Effective mass along ∇y from the ground state's density, in a rectangular lattice with plane group pg

In the infinite continuum, H = −∇² + (∇²√ρ)/√ρ has ground state √ρ, where

ρ = 1 − 0.5 C₁ + 0.4 C₂ − 0.15 C₃
C₁ = cos x
C₂ = sin x sin y
C₃ = sin 2y

The coordinates are the phases of the reciprocal basis vectors, in which ∇² = ∂x² + 0.5∂y². For small k along ∇y the lowest band is φ|k|². Bound φ = m/m*, which is also a mean-field condensate's superfluid fraction at this density.

Bounds are rounded outwards (lower ones down, upper ones up). Percentages come from the printed numbers.

For periodic u, the state √ρ exp(iκ(y + u)) has energy κ²J, where J = ⟨ρ|∇(y + u)|²⟩ is a mean over the cell. The best u is exact to order κ², so φ = min J/0.5. Subdividing the cell proves 0.26 ≤ ρ ≤ 1.74, so φ ≥ 0.26. By Cauchy–Schwarz, any conserved current also gives a lower bound. A uniform one gives φ ≥ 1/⟨1/ρ⟩ ≥ 0.79, and straight streamlines (Leggett) the mean of each line's harmonic mean, φ ≥ 0.93. At fixed y, ρ averages to 1 − 0.15 sin 2y, so the best u(y) gives the harmonic mean of that, φ ≤ 0.989.

Any u has a residual r = ∇·ρ∇(y + u), and correcting it would lower J by exactly ⟨r (−∇·ρ∇)⁻¹ r⟩. Replacing ρ there by its extremes puts the minimum between J − R/0.26 and J − R/1.74, where R = ⟨r (−∇²)⁻¹ r⟩. These nine waves are needed, with −∇²f = tf:

wave | t | mean square
f₁ = sin x cos y | 1.5 | 1/4
f₂ = cos 2y | 2 | 1/2
f₃ = sin x sin y | 1.5 | 1/4
f₄ = sin 2y | 2 | 1/2
f₅ = cos x cos 2y | 3 | 1/4
f₆ = sin 2x cos y | 4.5 | 1/4
f₇ = sin x sin 3y | 5.5 | 1/4
f₈ = cos 2x sin 2y | 6 | 1/4
f₉ = sin 4y | 8 | 1/2

∇y·∇C₁ = 0, ∇y·∇C₂ = 0.5 f₁ and ∇y·∇C₃ = f₂. So u = 0 has r = 0.2 f₁ − 0.15 f₂ and R = 0.2²×(1/4)/1.5 + 0.15²×(1/2)/2 ≈ 0.01229, giving 0.905 ≤ φ ≤ 0.986, which gains nothing from below. Next vary u in f₁ and f₂.

−∇·(C₁∇f₁) = (5/4) f₆
−∇·(C₂∇f₁) = (1/4) f₄ − (3/4) f₈
−∇·(C₃∇f₁) = (1/4) f₃ + (5/4) f₇
−∇·(C₁∇f₂) = 2 f₅
−∇·(C₂∇f₂) = −(1/2) f₃ + (3/2) f₇
−∇·(C₃∇f₂) = 2 f₉

With coefficients c₁ and c₂, J = 0.5 − 0.1 c₁ + 0.15 c₂ + 0.375 c₁² + c₂². Near its minimum, u = 0.13 f₁ − 0.07 f₂ has J ≈ 0.48774 and
r = 0.005 f₁ − 0.01 f₂ − 0.009125 f₃ − 0.013 f₄ − 0.07 f₅ + 0.08125 f₆ + 0.066375 f₇ + 0.039 f₈ − 0.021 f₉.
Then R ≈ 0.001152 (its largest parts being 35% from f₅, 32% from f₆ and 17% from f₇), so 0.9666 ≤ φ ≤ 0.9742. The best u has the symmetry of ∇y·∇ρ, and all such waves up to a cutoff give:

symmetrized waves in u | J/0.5 ≤ | φ ≥ | φ ≤ | width/(1 − φ) | time
5 with t ≤ 2 | 0.9753 | 0.9661 | 0.9740 | 28% | 0.6 ms
14 with t ≤ 6 | 0.9727 | 0.9714 | 0.9726 | 4.3% | 0.4 ms
32 with t ≤ 16 | 0.972274 | 0.972173 | 0.972259 | 0.31% | 0.5 ms
73 with t ≤ 33 | 0.9722372 | 0.9722346 | 0.9722368 | 0.0079% | 5 ms
162 with t ≤ 73 | 0.97223622 | 0.97223619 | 0.97223622 | 0.00011% | 2 ms

So 1.02855661 ≤ m*/m ≤ 1.02855666. Second order in ρ − 1 gives 1 − 0.01229/0.5, which is provably too high, by about 11% of 1 − φ. Along ∇x, φ lies in [0.8302, 0.8303], so that direction is heavier.

Changing the modulation gives:

ρ | second order | certified φ
1 − 0.25 C₁ + 0.2 C₂ − 0.075 C₃ | 0.9939 | [0.9936, 0.9937]
1 + 0.4 C₂ − 0.15 C₃ | 0.9754 | [0.9745, 0.9746]
1 − 0.5 C₁ − 0.15 C₃ | 0.9888 | [0.9875, 0.9876]
1 − 0.5 C₁ + 0.4 C₂ | 0.9867 | [0.9854, 0.9855]